Raising a lower bound for paired electrons, a few operators at a time: 6 electrons in 5 orbitals of ethenethiol with its C2–S bond stretched to 4.50 Å

Ethenethiol (C₂H₄S, SMILES C=CS, with its heavy atoms numbered from the left), with its C2–S bond stretched from 1.75 to 4.50 Å. Bond lengths in Å: C1–C2 1.32. We keep 6 electrons in 5 localized RHF/6-31G* orbitals, and freeze the other 26. Filled in the mean field: 1 = σ(C2–S), 2 = π(C1–C2), 3 = p(S). Empty: 4 = π*(C1–C2), 5 = σ*(C2–S).

We keep only the states in which every orbital is empty or holds a pair (seniority zero), so that each orbital is a pseudospin. Let b_p remove the pair from orbital p, and n_p = b_p†b_p. Operators on different orbitals commute, b_p b_p = 0 and b_p b_p† = 1 − n_p. Then H = Σ ε_p n_p + Σ_(p<q) [V_pq n_p n_q + K_pq (b_p†b_q + b_q†b_p)], where ε is the energy of a pair, V the repulsion of two pairs and K the exchange integral. It is defined by these rounded values, in millihartree, and any others are zero.
ε1 = −2830, ε2 = −2621, ε3 = −2720, ε4 = −1991, ε5 = −2602
V12 = 811, V13 = 1188, V14 = 818, V15 = 878, V23 = 424, V24 = 1603, V25 = 1365, V34 = 422, V35 = 814, V45 = 1394
K12 = 6, K13 = 16, K14 = 6, K15 = 149, K24 = 139, K25 = 12, K35 = 8, K45 = 14

E₀ is the lowest energy of this H for 3 pairs. Leaving out states can only raise the energy, so a lower bound for this H is not one for the whole active space. ⟨H⟩ is linear in the moments, the expectation values of normal-ordered products. As H is real, we can take the state to be real, so that a product and its adjoint have the same moment. Minimizing ⟨H⟩ over all values of the moments that meet a chosen set of necessary conditions is a semidefinite program, and gives a lower bound (the moment or sum-of-squares hierarchy, or bootstrap).

The conditions that we impose are:
- Products of occupations have the moments of some probability distribution over determinants with 3 pairs. Any other moment has the box bounds ±0.5.
- The square O†O has ⟨O†O⟩ ≥ 0 for every real combination O of the operators in a chosen basis, so that their moment matrix ⟨A†B⟩ is positive semidefinite. The basis can hold products of b, b† and n on up to two orbitals. The matrix has a block for each change in the number of pairs: b (with nb), b† (with nb†), b†b (with 1, n and nn), bb and b†b†. A moment enters the program when it first appears in H or in a condition, so a larger basis can bring new unknowns. So we test a candidate on the known part of its matrix, leaving out the operators whose products with it are new moments.

This H is small enough to diagonalize, so we do that first. To make a trial state, we take the main kets of the exact lowest state, and optimize and round their amplitudes. This trial state, which we don't normalize, gives an upper bound. Its kets list the orbitals that hold a pair.
ψ = 100|1 2 3⟩ − 33|2 3 5⟩ − 21|1 3 4⟩ + 7|3 4 5⟩
Its energy is U ≈ −5825.614, and its correlation energy, counted from its first ket, is 78. The orbitals hold 1.80, 1.92, 2.00, 0.08 and 0.20 electrons. By the gap we mean U minus the lower bound, and by a gain or loss a rise or fall of the lower bound. We also use E₀ to judge our progress and decide when to stop.

We start with an empty basis. The bound is then −6098.0.

At each step we look for single operators or small groups that would rule out the current minimizer, and shortlist them, mainly by cheap estimates that use ψ. We try each candidate by solving again, and keep the one that raises the bound most per operator. Those that we show or work through are picked afterwards: the winner, and a sample that favours large gains and violations. Choices are made before rounding, and ties or very near ties are broken arbitrarily. Gains, losses and computed bounds follow from the rounded gaps, so a very small gain or loss shows as zero. Moments, matrix entries, weights and other diagnostics are each rounded from unrounded values, so they can disagree in the last digits, or show as zero when small. Numbers are computed in floating point unless they are called proved. Proved bounds are rounded outwards, and the windows between them come from the printed numbers, as do percentages. By the minimizer we mean the optimal moments, taken near their analytic centre if they aren't unique.

The dual solution is a certificate: it writes ⟨H⟩ as the bound plus nonnegative terms, such as weighted squares. A term's slack is its value in ψ, so the slacks add up to the gap and show where the bound, or ψ, falls short. In a tight certificate, an operator's square can therefore have a large weight only if the operator nearly annihilates ψ. A certificate's split into squares isn't unique, so squares that we quote in different places can come from different splits.

Step 1. The gap is 272.4. We try 22 candidates, and show 9.
Terms with most slack, taking at most one from each block: 278(0.5 + ⟨b2†b4⟩) has 83; 298(0.5 + ⟨b1†b5⟩) has 60.
(a) The minimizer has ⟨b2†b4⟩ = −0.5 (−0.20 in ψ; coefficient 278 in ⟨H⟩, counting every term with this moment), ⟨n4⟩ = 0 and ⟨n2n4⟩ = 0. For O = b2†b4 + 0.4,
⟨O†O⟩ = [⟨n4⟩ − ⟨n2n4⟩] + 0.16 + 0.8⟨b2†b4⟩ = 0.00 + 0.16 − 0.40 = −0.24, against 0.041 in ψ.
Adding the constant and b2†b4 would constrain ⟨b2†b4⟩, whose box-bound term has slack 83. They gain 108.6.
(b) The minimizer has ⟨b1†b2⟩ = −0.5 (0.00 in ψ; coefficient 12 in ⟨H⟩), ⟨b2†b5⟩ = −0.5 (0.00 in ψ; coefficient 24 in ⟨H⟩), ⟨n1⟩ = 1, ⟨n2⟩ = 1, ⟨n5⟩ = 0 and ⟨b1†b5⟩ = −0.5. For O = b1† + b2† + 0.6 b5†,
⟨O†O⟩ = [1 − ⟨n1⟩] + [1 − ⟨n2⟩] + 0.36[1 − ⟨n5⟩] + 2⟨b1†b2⟩ + 1.2⟨b1†b5⟩ + 1.2⟨b2†b5⟩ = 0.00 + 0.00 + 0.36 − 1.00 − 0.60 − 0.60 = −1.84, against 0.11 in ψ.
Adding b1†, b2† and b5† would constrain ⟨b1†b5⟩, ⟨b2†b5⟩ and ⟨b1†b2⟩, whose box-bound terms have slack 60 + 12 + 6 = 78. They gain 118.2.
(c) For O = b2†b4 + 0.4 n2,
⟨O†O⟩ = [⟨n4⟩ − ⟨n2n4⟩] + 0.16⟨n2⟩ + 0.8⟨b2†b4⟩ = 0.00 + 0.16 − 0.40 = −0.24, against 0.034 in ψ.
Adding n2 and b2†b4 would constrain ⟨b2†b4⟩, whose box-bound term has slack 83. They gain 109.9.
Gains from other candidates: n1 and b1†b5 → 100.4; b4†b2 and n4 → 109.9; b2 and b4 → 109.9; b1†, b3† and b5† → 124.4; b2† and n2b4† → 101.4; b4† and n4b2† → 109.9.
We keep n2 and b2†b4. To see why b2†b4 and n2 go together, note that b2†b4|1 3 4⟩ = n2|1 2 3⟩. These kets have amplitudes −21 and 100 in ψ, so they cancel in b2†b4 + 0.21 n2. Its square averages to less than 0.00001 in ψ, against 0.042 for b2†b4 alone. The new certificate has n2 in the square of b2†b4 + 0.21 n2, with weight 664, and its cross terms with n2 supply all of the coefficient 278 of ⟨b2†b4⟩ in ⟨H⟩.

Step 2. The gap is 162.5. We try 22 candidates, and show 8.
Terms with most slack: 298(0.5 + ⟨b1†b5⟩) has 60; 408⟨n2n3n5⟩ has 38; 32(0.5 + ⟨b1†b3⟩) has 16.
(a) The minimizer has ⟨b1†b2⟩ = −0.5 (0.00 in ψ; coefficient 12 in ⟨H⟩), ⟨b2†b5⟩ = −0.5 (0.00 in ψ; coefficient 24 in ⟨H⟩), ⟨n1⟩ = 1, ⟨n2⟩ = 0.96, ⟨n5⟩ = 0 and ⟨b1†b5⟩ = −0.5. For O = b1† + b2† + 0.6 b5†,
⟨O†O⟩ = [1 − ⟨n1⟩] + [1 − ⟨n2⟩] + 0.36[1 − ⟨n5⟩] + 2⟨b1†b2⟩ + 1.2⟨b1†b5⟩ + 1.2⟨b2†b5⟩ = 0.00 + 0.04 + 0.36 − 1.00 − 0.60 − 0.60 = −1.80, against 0.11 in ψ.
Adding b1†, b2† and b5† would constrain ⟨b1†b5⟩, ⟨b2†b5⟩ and ⟨b1†b2⟩, whose box-bound terms have slack 60 + 12 + 6 = 78. They gain 114.4.
(b) The minimizer has ⟨n1n5⟩ = 0. For O = b1†b5 + 0.4 n1,
⟨O†O⟩ = [⟨n5⟩ − ⟨n1n5⟩] + 0.16⟨n1⟩ + 0.8⟨b1†b5⟩ = 0.00 + 0.16 − 0.40 = −0.24, against 0.004 in ψ.
Adding n1 and b1†b5 would bring in the new moments ⟨n1b2†b4⟩, ⟨n2b1†b5⟩ and ⟨b1†b4†b2b5⟩, and constrain ⟨b1†b5⟩, whose box-bound term has slack 60. They gain 100.4, though neither helps alone.
(c) For O = n5b1† + 0.4 b5†,
⟨O†O⟩ = [⟨n5⟩ − ⟨n1n5⟩] + 0.16[1 − ⟨n5⟩] + 0.8⟨b1†b5⟩ = 0.00 + 0.16 − 0.40 = −0.24, against 0.004 in ψ.
Adding b5† and n5b1† would constrain ⟨b1†b5⟩, whose box-bound term has slack 60. They gain 100.4.
Gains from other candidates: b1, b2 and b5 → 116.0; b1, b3 and b5 → 110.9; b1 and b5 → 100.4; b1† and b5† → 100.4; b1† and n1b5† → 100.4.
We keep n1 and b1†b5. Note that b1†b5|2 3 5⟩ = n1|1 2 3⟩. These kets have amplitudes −33 and 100 in ψ, so they cancel in b1†b5 + 0.33 n1. Its square averages to less than 0.0001 in ψ, against 0.10 for b1†b5 alone. The new certificate has n1 in the square of b1†b5 + 0.33 n1, with weight 457, and its cross terms with n1 supply all of the coefficient 298 of ⟨b1†b5⟩ in ⟨H⟩.

Step 3. The gap is 62.1. We try 22 candidates, and show 12.
(a) The minimizer has ⟨b2†b5⟩ = −0.5 (0.00 in ψ; coefficient 24 in ⟨H⟩), ⟨n2⟩ = 0.96, ⟨n5⟩ = 0.10 and ⟨n2n5⟩ = 0.10. For O = b2†b5 + 0.4 n2,
⟨O†O⟩ = [⟨n5⟩ − ⟨n2n5⟩] + 0.16⟨n2⟩ + 0.8⟨b2†b5⟩ = 0.00 + 0.15 − 0.40 = −0.25, against 0.16 in ψ.
Adding b2†b5 would bring in the new moments ⟨n1b2†b5⟩, ⟨n5b1†b2⟩ and ⟨n2b4†b5⟩, and constrain ⟨b4†b5⟩ and ⟨b2†b5⟩, whose box-bound terms have slack 14 + 12 = 26. It gains 9.3.
(b) The minimizer has ⟨b1†b3⟩ = −0.5 (0.00 in ψ; coefficient 32 in ⟨H⟩), ⟨n1⟩ = 0.90, ⟨n3⟩ = 1 and ⟨n1n3⟩ = 0.90. For O = n1b3† + 0.9 n3b1†,
⟨O†O⟩ = [⟨n1⟩ − ⟨n1n3⟩] + 0.81[⟨n3⟩ − ⟨n1n3⟩] + 1.8⟨b1†b3⟩ = 0.00 + 0.08 − 0.90 = −0.82, against 0.080 in ψ.
Adding n1b3† and n3b1† would constrain ⟨b1†b3⟩, whose box-bound term has slack 16. They gain 16.0.
Gains from other candidates: the constant and b3†b1 → 16.0; b1†b2 → 5.5; b2†b1 → 5.3; b3†b1 and n3 → 16.0; b2, b4 and b5 → 20.3; b4 and b5 → 12.2; b1† and b3† → 16.0; b1†, b3† and b5† → 24.0; b1† and n1b3† → 16.0; n4b5† and n5b4† → 12.2.
We keep b2†b5.

Step 4. The gap is 52.8. We try 23 candidates, and show 9.
(a) The minimizer has ⟨b1†b2⟩ = −0.5 (0.00 in ψ; coefficient 12 in ⟨H⟩), ⟨n1⟩ = 0.90, ⟨n2⟩ = 0.96 and ⟨n1n2⟩ = 0.90. For O = b1†b2 + 0.8 n1 − 0.6 n2,
⟨O†O⟩ = [⟨n2⟩ − ⟨n1n2⟩] + 0.64⟨n1⟩ + 0.36⟨n2⟩ + 1.6⟨b1†b2⟩ − 0.96⟨n1n2⟩ = 0.06 + 0.58 + 0.35 − 0.80 − 0.86 = −0.67, against 0.19 in ψ.
Adding b1†b2 would constrain ⟨b1†b2⟩, whose box-bound term has slack 6. It gains 6.0.
(b) The minimizer has ⟨n2b4†b5⟩ = −0.5 (0.00 in ψ; coefficient 0 in ⟨H⟩), ⟨n5⟩ = 0.10 and ⟨n4n5⟩ = 0.04. For O = b4†b5 + 0.4 n2,
⟨O†O⟩ = [⟨n5⟩ − ⟨n4n5⟩] + 0.16⟨n2⟩ + 0.8⟨n2b4†b5⟩ = 0.060 + 0.154 − 0.400 = −0.186, against 0.25 in ψ.
Adding b4†b5 would bring in the new moments ⟨n1b4†b5⟩, ⟨n5b1†b4⟩ and ⟨n5b2†b4⟩, and constrain ⟨n2b4†b5⟩, whose box-bound term has slack 14. It gains 13.6.
(c) The minimizer has ⟨n2n4⟩ = 0 and ⟨n2n5⟩ = 0.05. For O = n2b4 + 0.9 n2b5,
⟨O†O⟩ = ⟨n2n4⟩ + 0.81⟨n2n5⟩ + 1.8⟨n2b4†b5⟩ = 0.00 + 0.04 − 0.90 = −0.86, against 0.076 in ψ.
Adding n2b4 and n2b5 would constrain ⟨n2b4†b5⟩, whose box-bound term has slack 14. They gain 14.0.
Gains from other candidates: the constant and b3†b1 → 16.0; b1†b3 → 8.0; b2†b1 → 6.0; b5†b4 → 13.4; b1†, b3† and b5† → 24.0; b2b4 and b2b5 → 14.0.
We keep b4†b5. The new certificate has b4†b5 in the square of b2†b4 + 0.21 n2 + 0.1 b4†b5, with weight 647.

Step 5. The gap is 39.2. We try 23 candidates, and show 11.
(a) The minimizer has ⟨b1†b2⟩ = −0.5 (0.00 in ψ; coefficient 12 in ⟨H⟩), ⟨n1⟩ = 0.90, ⟨n2⟩ = 0.96 and ⟨n1n2⟩ = 0.90. For O = b2†b1 + 0.4 n2,
⟨O†O⟩ = [⟨n1⟩ − ⟨n1n2⟩] + 0.16⟨n2⟩ + 0.8⟨b1†b2⟩ = 0.00 + 0.15 − 0.40 = −0.25, against 0.19 in ψ.
Adding b2†b1 would bring in the new moment ⟨n2b1†b4⟩, and constrain ⟨b1†b2⟩ and ⟨b1†b4⟩, whose box-bound terms have slack 6.0 + 6.0 = 12.0. It gains 7.7.
(b) The minimizer has ⟨b1†b3⟩ = −0.5 (0.00 in ψ; coefficient 32 in ⟨H⟩) and ⟨n1n3⟩ = 0.90. For O = b3†b1 + 0.4,
⟨O†O⟩ = [⟨n1⟩ − ⟨n1n3⟩] + 0.16 + 0.8⟨b1†b3⟩ = 0.00 + 0.16 − 0.40 = −0.24, against 0.16 in ψ.
Adding the constant and b3†b1 would bring in 4 new moments, and constrain ⟨b1†b3⟩, whose box-bound term has slack 16.0. They gain 16.2, and separately they gain 0.3 and 0.0.
(c) The minimizer has ⟨b3†b5⟩ = −0.5 (0.00 in ψ; coefficient 16 in ⟨H⟩), ⟨n3⟩ = 1, ⟨n5⟩ = 0.10 and ⟨b1†b5⟩ = −0.30. For O = b3† + 0.8 b1† + 0.5 b5†,
⟨O†O⟩ = [1 − ⟨n3⟩] + 0.64[1 − ⟨n1⟩] + 0.25[1 − ⟨n5⟩] + 1.6⟨b1†b3⟩ + ⟨b3†b5⟩ + 0.8⟨b1†b5⟩ = 0.00 + 0.06 + 0.23 − 0.80 − 0.50 − 0.24 = −1.25, against 0.05 in ψ.
Adding b1†, b3† and b5† would constrain ⟨b1†b3⟩ and ⟨b3†b5⟩, whose box-bound terms have slack 16.0 + 8.0 = 24.0. They gain 24.0.
Gains from other candidates: the constant, b1†b4 and b3†b1 → 20.0; b1†b2 → 6.0; b1†b4 → 3.7; b1† and b3† → 16.0; b1† and n1b3† → 16.0; b3† and n3b1† → 16.0; n1b3† and n3b1† → 16.0; b1†b5†, b2†b5† and b4†b5† → 14.1.
We keep the constant and b3†b1. The new certificate has b3†b1 in the square of b3†b1 + 0.022 + …, with weight 742, and its cross terms with b3†b1 supply all of the coefficient 32 of ⟨b1†b3⟩ in ⟨H⟩.

Step 6. The gap is 22.95. We try 25 candidates, and show 10.
Terms with most slack: 16(0.5 + ⟨b3†b5⟩) has 8; 12(0.5 + ⟨b1†b2⟩) has 6; 12(0.5 + ⟨b1†b4⟩) has 6.
(a) The minimizer has ⟨b1†b2⟩ = −0.5 (0.00 in ψ; coefficient 12 in ⟨H⟩) and ⟨b1†b4⟩ = −0.5 (0.00 in ψ; coefficient 12 in ⟨H⟩). For A = b1†b5†, B = b2†b5† and C = b4†b5†,
⟨A†A⟩ = 1 − ⟨n1⟩ − ⟨n5⟩ + ⟨n1n5⟩ = 0
⟨A†B⟩ = ⟨b1†b2⟩ − ⟨n5b1†b2⟩ = −0.56, ⟨B†B⟩ = 1 − ⟨n2⟩ − ⟨n5⟩ + ⟨n2n5⟩ = 0
⟨A†C⟩ = ⟨b1†b4⟩ − ⟨n5b1†b4⟩ = −0.50, ⟨B†C⟩ = ⟨b2†b4⟩ − ⟨n5b2†b4⟩ = −0.20, ⟨C†C⟩ = 1 − ⟨n4⟩ − ⟨n5⟩ + ⟨n4n5⟩ = 0.90
So O = A + 0.9B + 0.4C has ⟨O†O⟩ = −1.4, against 0.04 in ψ.
Adding b1†b5†, b2†b5† and b4†b5† would constrain ⟨b1†b2⟩ and ⟨b1†b4⟩, whose box-bound terms have slack 6.0 + 6.0 = 12.0. They gain 13.85.
(b) The minimizer has ⟨b3†b5⟩ = −0.5 (0.00 in ψ; coefficient 16 in ⟨H⟩), ⟨n5⟩ = 0.10 and ⟨n3n5⟩ = 0.10. For O = b3†b5 + 0.4,
⟨O†O⟩ = [⟨n5⟩ − ⟨n3n5⟩] + 0.16 + 0.8⟨b3†b5⟩ = 0.00 + 0.16 − 0.40 = −0.24, against 0.16 in ψ.
Adding b3†b5 would bring in 7 new moments, and constrain ⟨b3†b5⟩, whose box-bound term has slack 8.0. It gains 7.81.
Gains from other candidates: b1†b2 → 5.95; b1†b4 → 3.72; b2†b1 → 7.64; b5†b1 → 1.08; b5†b2 → 1.07; b1†, b2† and b4† → 9.02; b1†, b4† and n1b2† → 9.53; b1†, n1b2† and n1b4† → 9.89.
We keep b3†b5. The new certificate has b3†b5 in the square of b3†b5 + 0.018, with weight 455, and its cross terms with b3†b5 supply all of the coefficient 16 of ⟨b3†b5⟩ in ⟨H⟩.

Step 7. The gap is 15.14. We try 27 candidates, and show 7.
Terms with most slack: 12(0.5 + ⟨b1†b2⟩) has 6.0; 12(0.5 + ⟨b1†b4⟩) has 6.0; the square of b2†b4 − 0.74 b2†b5 − 0.69 b3†b5 + 0.2 n2 + … with weight 52 has 2.0.
(a) The minimizer has ⟨n5b2†b4⟩ = 0.003 (−0.020 in ψ; coefficient 0 in ⟨H⟩), ⟨n1⟩ = 0.901, ⟨n4⟩ = 0.041, ⟨n5⟩ = 0.099, ⟨n1n5⟩ = 0.000, ⟨n2n4⟩ = 0, ⟨b2†b4⟩ = −0.197 and ⟨n1b2†b4⟩ = −0.185. For O = b2†b4 − 0.7 n5 − 0.5 n1 + 0.7,
⟨O†O⟩ = [⟨n4⟩ − ⟨n2n4⟩] + 0.49⟨n5⟩ + 0.25⟨n1⟩ + 0.49 − 1.4⟨n5b2†b4⟩ − ⟨n1b2†b4⟩ + 1.4⟨b2†b4⟩ + 0.7⟨n1n5⟩ − 0.98⟨n5⟩ − 0.7⟨n1⟩ = 0.8048 (diagonal) − 0.8227 (cross terms) = −0.0179, against 0.0058 in ψ.
Adding n5 gains 0.50.
(b) The minimizer has ⟨b1†b2⟩ = −0.5 (0.00 in ψ; coefficient 12 in ⟨H⟩), ⟨n2⟩ = 0.96 and ⟨n1n2⟩ = 0.90. For O = b2†b1 + 0.7 n2 − 0.5 n1,
⟨O†O⟩ = [⟨n1⟩ − ⟨n1n2⟩] + 0.49⟨n2⟩ + 0.25⟨n1⟩ + 1.4⟨b1†b2⟩ − 0.7⟨n1n2⟩ = 0.00 + 0.47 + 0.23 − 0.70 − 0.63 = −0.63, against 0.13 in ψ.
Adding b2†b1 would bring in the new moments ⟨n1b2†b3⟩, ⟨n2b1†b4⟩ and ⟨b1†b3†b2b5⟩, and constrain ⟨b1†b2⟩ and ⟨b1†b4⟩, whose box-bound terms have slack 6.0 + 6.0 = 12.0. It gains 7.59.
Gains from other candidates: b1†b2 → 5.94; b4†b1 → 3.06; b5†b1 → 1.30; b1†, n1b2† and n1b4† → 9.87; b1†b5† and b2†b5† → 6.71.
We keep b2†b1. Note that b2†b1|1 3 4⟩ = b4†b5|2 3 5⟩. These kets have amplitudes −21 and −33 in ψ, so they cancel in b2†b1 − 0.64 b4†b5. Its square averages to less than 0.00001 in ψ, against 0.038 for b2†b1 alone. The new certificate has b2†b1 in the square of b2†b1 − 0.54 b4†b5 + 0.41 b2†b5 + 0.13 + …, with weight 118, and its cross terms with b2†b1 supply 97 of the coefficient 298 of ⟨b1†b5⟩ in ⟨H⟩.

In tables, O combines the new operators, and perhaps some already in the basis, so that its square has a negative average at the minimizer.

Step 8. The gap is 7.55. We try 27 candidates, and show 8.
The off-diagonal moments that lower the minimizer's energy most, relative to ψ, are ⟨b1†b4⟩ = −0.5 (0.00 in ψ; coefficient 12 in ⟨H⟩), ⟨b4†b5⟩ = −0.04 (0.00 in ψ; coefficient 28 in ⟨H⟩) and ⟨b2†b5⟩ = −0.034 (0.000 in ψ; coefficient 24 in ⟨H⟩).
add | O | ⟨O†O⟩ | in ψ | gain
b1†b4 | b1†b4 + 0.4 n1 | −0.25 | 0.15 | 5.68
b4†b1 | n1 − b2†b1 − 0.7 b4†b1 − 1.1 | −0.49 | 0.34 | 6.60
b4†b1, n2n4 | n2n4 + 0.5 b4†b1 | −0.28 | 0.22 | 6.68
b5†b1, b5†b4 | b5†b4 + 0.5 b5†b1 | −0.24 | 0.26 | 6.98
n2n5 | n1 + n2n5 − 0.8 b2†b1 − 1 | −0.037 | 0.029 | 0.57
n3n5 | b3†b1 − 0.6 n1 − 0.6 n3n5 + 0.6 | −0.015 | 0 | 0.37
n1b4†, n4b1† | n4b1† + 0.5 n1b4† | −0.28 | 0.22 | 5.30
b1†b5†, b4†b5† | b1†b5† + 0.5 b4†b5† | −0.28 | 0.22 | 5.90
We keep b4†b1. The new certificate has b4†b1 in the square of b2†b4 + 0.23 b2†b1 + 0.2 n2 + 0.05 b4†b1 + 0.05 + …, with weight 438, and its cross terms with b4†b1 supply 2.3 of the coefficient 12 of ⟨b1†b4⟩ in ⟨H⟩.

If a square averages to −v at the minimizer, forcing it up to zero should raise the bound by about kv²/2, where k is its stiffness. A new operator often gains more than that, since it allows other squares too. One extra solve gives the stiffness of every square: 1/k = gᵀ(∇²Φ)⁻¹g, where g is the gradient of that average with respect to the independent moments, and Φ = −μ Σ log det is the interior-point solver's barrier, summed over the blocks and scalar inequalities, at the central path's point with μ = gap/200. These estimates can be a poor guide, so we leave them out at steps where box bounds account for much of the gap, and out of a step's table, or its set of worked examples, if that has an estimate far above the gap.

Step 9. The gap is 0.953. We try 28 candidates, and show 12.
Terms with most slack: the square of b2†b5 + b3†b5 + 0.19 b3†b1 + 0.09 b1†b5 + … with weight 105 has 0.55.
(a) The minimizer has ⟨n2b1†b4⟩ = −0.031 (0.000 in ψ; coefficient 0 in ⟨H⟩), ⟨n1⟩ = 0.90, ⟨n1n4⟩ = 0.04 and ⟨n2n4⟩ = 0. For O = n2n4 + 0.04 b4†b1,
⟨O†O⟩ = ⟨n2n4⟩ + 0.0016[⟨n1⟩ − ⟨n1n4⟩] + 0.08⟨n2b1†b4⟩ = 0.00000 + 0.00138 − 0.00248 = −0.00110, against 0.0014 in ψ.
Adding n2n4 would bring in 5 new moments, and give the enlarged matrix the lowest eigenvalue −0.0083, whose eigenvector's square has stiffness 940, which suggests a gain of 0.032. It gains 0.085.
(b) The minimizer has ⟨b1†b3⟩ = −0.007 (0.000 in ψ; coefficient 32 in ⟨H⟩), ⟨n1b3†b5⟩ = −0.019 (0.000 in ψ; coefficient 0 in ⟨H⟩), ⟨n1⟩ = 0.9020, ⟨n1n3⟩ = 0.902, ⟨n1n5⟩ = 0.00 and ⟨b1†b5⟩ = −0.297. For O = b3†b1 − 0.7 n1 + 0.2 b5†b1 + 0.7,
⟨O†O⟩ = [⟨n1⟩ − ⟨n1n3⟩] + 0.49⟨n1⟩ + 0.04[⟨n1⟩ − ⟨n1n5⟩] + 0.49 + 0.4⟨n1b3†b5⟩ + 1.4⟨b1†b3⟩ − 0.98⟨n1⟩ + 0.28⟨b1†b5⟩ = 0.9681 (diagonal) − 0.9845 (cross terms) = −0.0164, against 0.0009 in ψ.
Adding b5†b1 would give eigenvalue −0.018 and stiffness 3400, so we expect 0.55. It gains 0.834.
(c) The minimizer has ⟨n5b1†b3⟩ = 0.006 (0.000 in ψ; coefficient 0 in ⟨H⟩), ⟨n3⟩ = 1.000, ⟨n5⟩ = 0.098, ⟨n1n5⟩ = 0.000 and ⟨n3n5⟩ = 0.098. For O = b1†b5† + b3†b5†,
⟨O†O⟩ = [1 − ⟨n1⟩ − ⟨n5⟩ + ⟨n1n5⟩] + [1 − ⟨n3⟩ − ⟨n5⟩ + ⟨n3n5⟩] + 2[⟨b1†b3⟩ − ⟨n5b1†b3⟩] = 0.000 + 0.000 − 0.026 = −0.026, against 0 in ψ.
Adding b1†b5† and b3†b5† would give eigenvalue −0.013 and stiffness 3300, so we expect 0.28. They gain 0.252.
Gains from other candidates: b1†b4 and b5†b4 → 0.424; b3†b4 → 0.012; n4 → 0.416; b5†b4 → 0.026; n5 → 0.828; n1n4 → 0.361; n2n5 → 0.414; b3†, n2b1† and n2b5† → 0.508; b1b2, b2b5 and b3b4 → 0.338.
We keep b5†b1. The new certificate has b5†b1 in the square of n1 − 0.33 b5†b1 − 0.12 b2†b4 − 1 + …, with weight 353, and its cross terms with b5†b1 supply 230 of the coefficient 298 of ⟨b1†b5⟩ in ⟨H⟩.

With 12 operators added, the bound is −5825.733 and the gap is 0.119. We stop here, because little is left to gain in this way.

Gains from completing one block: b†b → 0.008; b → 0.008; b† → 0.008; bb → 0.007; b†b† → 0.008.
Putting every allowed operator into the basis would leave a gap of 0.111.

To see which of the first 8 choices still matter, we take each out of the final basis in turn:
operators | gain when added | loss if removed now
n2, b2†b4 | 109.9 | 117.4
n1, b1†b5 | 100.4 | 102.2
b2†b5 | 9.3 | 12.58
b4†b5 | 13.6 | 14.72
1, b3†b1 | 16.2 | 24.15
b3†b5 | 7.81 | 8.03
b2†b1 | 7.59 | 7.34
b4†b1 | 6.60 | 6.79

For a proof in whole numbers, we take the conditions that we chose, and leave out operators or split blocks wherever that loses little. We then search for whole numbers near their sum-of-squares certificate for 4⟨H⟩, by lattice reduction and simulated annealing. Each Gram matrix Z below is given by its lower triangle. It is positive semidefinite, since in Gaussian elimination every pivot is positive, and so Σ Z_AB ⟨A†B⟩ ≥ 0.

b2†b4: 1821
1: 138 1195
n1: −68 −1150 1166
b2†b5: 88 8 −15 1075
b2†b1: 14 74 14 68 853
b3†b5: 0 32 −30 0 0 792
b3†b1: 0 64 −135 0 0 0 757
b1†b5: 310 6 150 0 93 0 −214 476
b4†b5: 252 −32 −4 0 −310 0 0 0 199
b5†b1: 55 372 −361 12 15 0 30 0 0 117
n2: 418 −16 22 40 −50 0 0 68 88 0 105
b4†b1: 73 10 −3 −55 68 0 0 18 0 4 14 17
Pivots: 1821, 1185, 57, 1069, 715, 791, 644, 34, 26, 0.03, 0.04, 0.05

Subtract the averages of all these from 4⟨H⟩. For example, these coefficients of 4⟨H⟩ split as follows:
⟨b1†b2⟩: 48 = 48 (b†b)
⟨b1†b3⟩: 128 = 128 (b†b)
⟨b1†b4⟩: 48 = 48 (b†b)
⟨b1†b5⟩: 1192 = 1192 (b†b)
⟨b2†b4⟩: 1112 = 1112 (b†b)
⟨b2†b5⟩: 96 = 96 (b†b)
⟨b3†b5⟩: 64 = 64 (b†b)
⟨b4†b5⟩: 112 = 112 (b†b)
The part of the remainder that has only occupations is −1195 − 11930⟨n1⟩ − 10557⟨n2⟩ − 10880⟨n3⟩ − 9785⟨n4⟩ − 12950⟨n5⟩ + 4053⟨n1n2⟩ + 5509⟨n1n3⟩ + 3289⟨n1n4⟩ + 4105⟨n1n5⟩ + 1696⟨n2n3⟩ + 8233⟨n2n4⟩ + 6535⟨n2n5⟩ + 1688⟨n3n4⟩ + 4048⟨n3n5⟩ + 5775⟨n4n5⟩.
Its lowest values on determinants are −23304 on n1n2n3, −23304 on n1n3n4, −23303 on n2n3n5, −23299 on n3n4n5, −23293 on n1n3n5 and −22691 on n1n4n5.
Every other moment cancels.
So E₀ ≥ −23304/4. The computed bound was −5825.733, so this shorter proof gives up 0.267.

With the trial state, we have proved −5826.000 ≤ E₀ ≤ −5825.613, a window of 0.387, or 0.50% of ψ's correlation energy. Our earlier diagonalization gave E₀ ≈ −5825.725, so the lower bound is off by 0.275 and the upper by 0.112.